Anticommuting sets for an Ising–XXZ model on a graph of seven sites and eleven bonds

Each site has a spin ½ with Pauli matrices X, Y, Z, and a string is a product of these. Enclose the lowest eigenvalue E₀ of
  (a) H = −Z₁Z₂ − Z₁Z₃ − Z₂Z₄ − Z₂Z₅ − Z₃Z₆ − Z₃Z₇ − Z₄Z₆ − Z₄Z₇ − Z₅Z₆ − Z₅Z₇ − Z₆Z₇ + 4X₃X₇ + 4Y₃Y₇ + 4X₁X₂ + 4Y₁Y₂
  (b) H = −Z₁Z₂ − 3Z₁Z₃ − 3Z₂Z₄ − 3Z₂Z₅ − Z₃Z₆ − Z₃Z₇ − 3Z₄Z₆ − 3Z₄Z₇ − 3Z₅Z₆ − 3Z₅Z₇ − 3Z₆Z₇ + 2X₁X₂ + 2Y₁Y₂ + 2X₅X₇ + 2Y₅Y₇

Bounds are rounded outwards (lower ones down, upper ones up). Percentages come from the rounded numbers as printed.

(a) Giving each term its own lowest eigenvalue, E₀ ≥ −27. These terms anticommute:
  Z₁Z₃ with X₃X₇, Y₃Y₇, X₁X₂, Y₁Y₂
  Z₂Z₄ with X₁X₂, Y₁Y₂
  Z₂Z₅ with X₁X₂, Y₁Y₂
  Z₃Z₆ with X₃X₇, Y₃Y₇
  Z₄Z₇ with X₃X₇, Y₃Y₇
  Z₅Z₇ with X₃X₇, Y₃Y₇
  Z₆Z₇ with X₃X₇, Y₃Y₇
A sum Σ aP of mutually anticommuting strings squares to Σ a², so it is at least −√(Σ a²). Splitting the terms into such groups,
  4X₁X₂ − Z₁Z₃ ≥ −√(16 + 1) = −√17
  4Y₁Y₂ − Z₂Z₄ ≥ −√(16 + 1) = −√17
  4X₃X₇ − Z₄Z₇ ≥ −√(16 + 1) = −√17
  −Z₆Z₇ + 4Y₃Y₇ ≥ −√(1 + 16) = −√17
  −Z₁Z₂ − Z₂Z₅ − Z₃Z₆ − Z₄Z₆ − Z₅Z₆ − Z₃Z₇ − Z₅Z₇ ≥ −7 (term by term)
and E₀ ≥ −7 − 4√17 ≥ −23.4925.

Putting a = ⟨P⟩ gives Σ⟨P⟩² ≤ 1 on any such set. These inequalities can be added with weights, even where the sets overlap. The weighted sets
  2 × {Z₁Z₂}
  6 × {Z₁Z₃, X₁X₂}
  3 × {Z₂Z₄, X₁X₂}
  3 × {Z₂Z₄, Y₁Y₂}
  6 × {Z₂Z₅, Y₁Y₂}
  2 × {Z₄Z₆}
  2 × {Z₅Z₆}
  5 × {Z₃Z₆, X₃X₇}
  2 × {Z₃Z₇}
  5 × {Z₄Z₇, X₃X₇}
  5 × {Z₅Z₇, Y₃Y₇}
  5 × {Z₆Z₇, Y₃Y₇}
add up to 2⟨Z₁Z₂⟩² + 6⟨Z₁Z₃⟩² + 6⟨Z₂Z₄⟩² + 6⟨Z₂Z₅⟩² + 5⟨Z₃Z₆⟩² + 2⟨Z₃Z₇⟩² + 2⟨Z₄Z₆⟩² + 5⟨Z₄Z₇⟩² + 2⟨Z₅Z₆⟩² + 5⟨Z₅Z₇⟩² + 5⟨Z₆Z₇⟩² + 10⟨X₃X₇⟩² + 10⟨Y₃Y₇⟩² + 9⟨X₁X₂⟩² + 9⟨Y₁Y₂⟩² ≤ 46. By Cauchy–Schwarz, with each squared coupling divided by its coefficient in that sum,
  ⟨H⟩² ≤ 46·(1/2 + 1/6 + 1/6 + 1/6 + 1/5 + 1/2 + 1/2 + 1/5 + 1/2 + 1/5 + 1/5 + 16/10 + 16/10 + 16/9 + 16/9) = 4163/9,
so E₀ ≥ −21.5072.

For an upper bound, take these blocks side by side (unnormalized, with Z = 1 on ↑):
  4|↑↓↓⟩ − 3|↓↑↓⟩ on sites 1, 2 and 4, with ⟨Z₁⟩ = ⟨Z₂Z₄⟩ = 7/25, ⟨Z₂⟩ = −7/25, ⟨Z₄⟩ = ⟨Z₁Z₂⟩ = −1, ⟨X₁X₂⟩ = ⟨Y₁Y₂⟩ = −24/25
  4|↑↓⟩ − 3|↓↑⟩ on sites 3 and 7, with ⟨Z₃⟩ = 7/25, ⟨Z₇⟩ = −7/25, ⟨X₃X₇⟩ = ⟨Y₃Y₇⟩ = −24/25, ⟨Z₃Z₇⟩ = −1
  |↓↓⟩ on sites 5 and 6, with ⟨Z₅⟩ = ⟨Z₆⟩ = −1, ⟨Z₅Z₆⟩ = 1
A term's mean is the product of its parts' means in the blocks. This gives ⟨H⟩ = 1 − (7/25)·(7/25) − 7/25 − (−7/25)·(−1) − (7/25)·(−1) + 1 − (−1)·(−1) − (−1)·(−7/25) − 1 − (−1)·(−7/25) − (−1)·(−7/25) + 4·(−24/25) + 4·(−24/25) + 4·(−24/25) + 4·(−24/25) = −16.5584.

Hence −21.5072 ≤ E₀ ≤ −16.5584, a gap of 30% of the trial energy's depth below the spectrum's mean (at 0). Numerically (uncertified) E₀ ≈ −16.5847, so the lower bound has over 99% of the slack.

(b) Term by term, E₀ ≥ −35. These terms anticommute:
  Z₁Z₃ with X₁X₂, Y₁Y₂
  Z₂Z₄ with X₁X₂, Y₁Y₂
  Z₂Z₅ with X₁X₂, Y₁Y₂, X₅X₇, Y₅Y₇
  Z₃Z₇ with X₅X₇, Y₅Y₇
  Z₄Z₇ with X₅X₇, Y₅Y₇
  Z₅Z₆ with X₅X₇, Y₅Y₇
  Z₆Z₇ with X₅X₇, Y₅Y₇
Grouping the terms,
  2X₁X₂ − 3Z₁Z₃ ≥ −√(4 + 9) = −√13
  2Y₁Y₂ − 3Z₂Z₄ ≥ −√(4 + 9) = −√13
  2X₅X₇ − 3Z₄Z₇ ≥ −√(4 + 9) = −√13
  −3Z₆Z₇ + 2Y₅Y₇ ≥ −√(9 + 4) = −√13
  −Z₁Z₂ − 3Z₂Z₅ − Z₃Z₆ − 3Z₄Z₆ − 3Z₅Z₆ − Z₃Z₇ − 3Z₅Z₇ ≥ −15 (term by term)
and E₀ ≥ −15 − 4√13 ≥ −29.4223.

The weighted sets
  1 × {Z₁Z₂}
  3 × {Z₁Z₃, X₁X₂}
  1 × {Z₂Z₄, X₁X₂}
  2 × {Z₂Z₄, Y₁Y₂}
  3 × {Z₂Z₅, Y₁Y₂}
  1 × {Z₃Z₆}
  3 × {Z₄Z₆}
  1 × {Z₅Z₆, X₅X₇}
  1 × {Z₃Z₇, X₅X₇}
  3 × {Z₄Z₇, X₅X₇}
  3 × {Z₅Z₇}
  2 × {Z₅Z₆, Y₅Y₇}
  3 × {Z₆Z₇, Y₅Y₇}
add up to ⟨Z₁Z₂⟩² + 3⟨Z₁Z₃⟩² + 3⟨Z₂Z₄⟩² + 3⟨Z₂Z₅⟩² + ⟨Z₃Z₆⟩² + ⟨Z₃Z₇⟩² + 3⟨Z₄Z₆⟩² + 3⟨Z₄Z₇⟩² + 3⟨Z₅Z₆⟩² + 3⟨Z₅Z₇⟩² + 3⟨Z₆Z₇⟩² + 4⟨X₁X₂⟩² + 5⟨Y₁Y₂⟩² + 5⟨X₅X₇⟩² + 5⟨Y₅Y₇⟩² ≤ 27. By Cauchy–Schwarz,
  ⟨H⟩² ≤ 27·(1 + 9/3 + 9/3 + 9/3 + 1 + 1 + 9/3 + 9/3 + 9/3 + 9/3 + 9/3 + 4/4 + 4/5 + 4/5 + 4/5) = 4104/5,
so E₀ ≥ −28.6497.

For an upper bound, take the uniform mixture with Z₁Z₂ = Z₁Z₃ = Z₂Z₅ = Z₄Z₆ = Z₅Z₆ = Z₅Z₇ = 1. Only products of the fixed strings have nonzero means, so ⟨Z₂Z₄⟩ = ⟨Z₃Z₆⟩ = ⟨Z₃Z₇⟩ = ⟨Z₄Z₇⟩ = ⟨Z₆Z₇⟩ = 1, ⟨X₁X₂⟩ = ⟨Y₁Y₂⟩ = ⟨X₅X₇⟩ = ⟨Y₅Y₇⟩ = 0. This gives ⟨H⟩ = −1 − 3 − 3 − 3 − 1 − 1 − 3 − 3 − 3 − 3 − 3 = −27.

Hence −28.6497 ≤ E₀ ≤ −27, a gap of 6.1% of the trial energy's depth below the spectrum's mean (at 0). Numerically E₀ ≈ −27.0000, so the lower bound has all of the slack.